Replacing the long-range repulsion in a seven-dot piece of the triangular lattice by a short-range lower bound

The dots, with one orbital each, lie on a triangular grid:

 1   2   3   4   5
   6           7

The eight nearest-neighbour bonds are 1–2–3–4–5, 1–6, 2–6, 4–7 and 5–7. The Hamiltonian is H = −t Σ hᵢⱼ + U Σ nᵢ↑nᵢ↓ + Σ Vᵢⱼnᵢnⱼ, where hᵢⱼ = Σσ (c†ᵢσ cⱼσ + h.c.) hops along a bond. Here t = 1 and U = 6, so energies are in units of t. The last sum has each pair of dots once. At r spacings apart, Vᵢⱼ is 2/r rounded to 0.01.

E₀ is the lowest energy of this finite extended Hubbard model with six electrons. How much of the repulsion can a short-range model keep, while staying below it as an operator?

Bounds are rounded outwards (lower ones down, upper ones up), and the uniform repulsion W is rounded down. Errors come from the printed numbers.

Up to one-body terms the repulsion is ½Σᵢⱼ Vᵢⱼnᵢnⱼ, with Vᵢᵢ = U. Its rows for inequivalent dots are:
dot 1: 6.00, 2.00, 1.00, 0.67, 0.50, 2.00, 0.55
dot 2: 2.00, 6.00, 2.00, 1.00, 0.67, 2.00, 0.76
dot 3: 1.00, 2.00, 6.00, 2.00, 1.00, 1.15, 1.15
dot 6: 2.00, 2.00, 1.15, 0.76, 0.55, 6.00, 0.67

Put xᵢ = nᵢ − ρᵢ, with ρ = (0.94, 0.7, 0.98, 0.7, 0.94, 0.87, 0.87) rounded from the symmetry-averaged density of H's numerical ground state, so that Σxᵢ = 0; all eigenvalues below are on such neutral vectors. If V − W is positive semidefinite on them, dropping ½x·(V − W)x can only lower the energy. This is Onsager's argument, and it leaves the repulsion W and a one-body potential. The simpler model's ground state, tried in the full H, also gives an upper bound. A uniform on-site W can be as large as V's least eigenvalue, 3.379, whose charge pattern is (0.17, −0.54, 0.58, −0.54, 0.17, 0.08, 0.08). With W = 3.37, the dropped term's mean in H's numerical ground state is spread over V's eigenvectors as follows.

eigenvalue v | ⟨x²⟩ along it | ½(v − 3.37)⟨x²⟩
3.379 | 0.4758 | 0.002
3.889 | 0.3362 | 0.087
3.964 | 0.3712 | 0.110
4.035 | 0.3699 | 0.123
5.205 | 0.1841 | 0.169
7.978 | 0.1213 | 0.279

A small semidefinite program then chooses, for each of two ranges, a W that is positive semidefinite on neutral vectors and makes that mean nearly least, and V − W ⪰ 0 is checked exactly after rounding. The table has one entry of each symmetry class where some W isn't 0.

dot or pair | V | W on-site | W up to one bond
1 | 6.00 | 3.83 | 5.49
2 | 6.00 | 3.32 | 4.99
3 | 6.00 | 3.32 | 4.24
6 | 6.00 | 4.04 | 5.32
1–2 | 2.00 | 0 | 1.33
1–6 | 2.00 | 0 | 1.45
2–3 | 2.00 | 0 | 0.65
2–6 | 2.00 | 0 | 1.24

Each interacting model's energy is certified by Cholesky factorization in every spin sector, in about 0.2 s. The best determinant found, which breaks spin symmetry with |n↑ − n↓| up to 0.76, gives 13.946, which is 1.165 above the last row's upper bound. Errors are measured from that bound, as shares of this correlation energy.

W | largest eigenvalue of V − W | dropped term's mean in H's state | Σ⟨nᵢ↑nᵢ↓⟩ in the simpler model | E₀ ≥ | E₀ ≤ | lower bound's error
none (Hartree) | 7.98 | 3.903 | 1.29 | 7.443 | 14.619 | 458%
uniform on-site | 4.61 | 0.770 | 0.61 | 11.967 | 12.828 | 70%
on-site | 4.24 | 0.536 | 0.56 | 12.224 | 12.806 | 48%
up to one bond | 0.25 | 0.051 | 0.55 | 12.729 | 12.781 | 4.5%
all of V | 0.00 | 0.000 | 0.54 | 12.780 | 12.781 | –

Cutting V off in the fluctuations x, while keeping the one-body potential, isn't safe. Taking U alone or U and the bonds' Vᵢⱼ as W leaves least eigenvalues of −2.62 and −2.09 in V − W, and gives energies of about 14.195 and 12.901, both above E₀.